A particle on a graph of eight sites and eight bonds with four leads

A particle hops with amplitude −1 along the bonds 1–2, 2–3, 2–4, 3–5, 4–6, 4–7, 5–8, 7–8, and along semi-infinite chains: one at site 2, one at site 5, one at site 6 and one at site 7. The graph's sites have energies ε, and the chains' sites 0. Is the bottom of the spectrum, E₀, a bound state below the band edge −2?
  (a) ε = (1, 0, −1, 1, 0, 1, 0, 1)
  (b) ε = (1, 2, 1, 0, 2, 1, 1, 2)
  (c) ε = (2, 3, 0, 3, 1, 0, 3, 2)
  (d) ε = (2, 0, 2, 2, 2, 2, 2, 0)

Bounds are rounded outwards (lower ones down, upper ones up). Percentages come from the rounded numbers as printed.

(a) No hopping is positive, so for any positive ψ, H minus the ratios Hψ/ψ is a sum of squares. The least ratio is therefore a lower bound, even if ψ is not normalizable. Let ψ change by a factor x with each step out along a chain, where the ratio is then −x − 1/x. With x = 1/2 and ψ = (3, 10, 12, 5, 8, 2, 5, 4), Hψ on the graph is
  3 − 10 = −7, −3 − 12 − 5 − 5 = −25, −12 − 10 − 8 = −30, 5 − 10 − 2 − 5 = −12, −12 − 4 − 4 = −20, 2 − 5 − 1 = −4, −5 − 4 − 5/2 = −23/2, 4 − 8 − 5 = −9
The least ratio is −5/2 there and −5/2 outside, so E₀ ≥ −5/2 = −2.5.

For an upper bound, take x = 1/2 and ψ = (2, 7, 9, 3, 6, 1, 3, 3). A chain at site i has the amplitudes ψᵢx, ψᵢx², …, which add ψᵢ²x²/(1 − x²) to the squared norm and −2ψᵢ²x/(1 − x²) to the energy. Over the chains Σψᵢ² = 95, so ⟨H⟩ = [−2(14 + 63 + 21 + 54 + 3 + 9 + 18 + 9) + 4 − 81 + 9 + 1 + 9 − 95·(4/3)]/[198 + 95·(1/3)] = −1700/689 ≤ −2.4673. As that is below −2, the particle binds.

Hence −2.5 ≤ E₀ ≤ −2.4673, a gap of 7.0% of the trial state's binding energy (2.4673 − 2 = 0.4673). Numerically (uncertified) E₀ ≈ −2.4713, so the lower bound has 88% of the slack.

(b) With x = 1 and ψ = (1, 2, 1, 3, 1, 2, 2, 1), Hψ is
  1 − 2 = −1, 4 − 1 − 1 − 3 − 2 = −3, 1 − 2 − 1 = −2, −2 − 2 − 2 = −6, 2 − 1 − 1 − 1 = −1, 2 − 3 − 2 = −3, 2 − 3 − 1 − 2 = −4, 2 − 1 − 2 = −1
The least ratio is −2 there and −2 outside, so E₀ ≥ −2. So nothing binds below the band. Long waves on a chain approach −2, so E₀ = −2.

(c) With x = 1 and ψ = (1, 2, 3, 2, 3, 3, 2, 2), Hψ is
  2 − 2 = 0, 6 − 1 − 3 − 2 − 2 = −2, −2 − 3 = −5, 6 − 2 − 3 − 2 = −1, 3 − 3 − 2 − 3 = −5, −2 − 3 = −5, 6 − 2 − 2 − 2 = 0, 4 − 3 − 2 = −1
The least ratio is −5/3 there and −2 outside, so E₀ ≥ −2. So nothing binds below the band. Long waves on a chain approach −2, so E₀ = −2.

(d) With x = 1 and ψ = (2, 6, 2, 2, 1, 1, 1, 1), Hψ is
  4 − 6 = −2, −2 − 2 − 2 − 6 = −12, 4 − 6 − 1 = −3, 4 − 6 − 1 − 1 = −4, 2 − 2 − 1 − 1 = −2, 2 − 2 − 1 = −1, 2 − 2 − 1 − 1 = −2, −1 − 1 = −2
The least ratio is −2 there and −2 outside, so E₀ ≥ −2. So nothing binds below the band. Long waves on a chain approach −2, so E₀ = −2.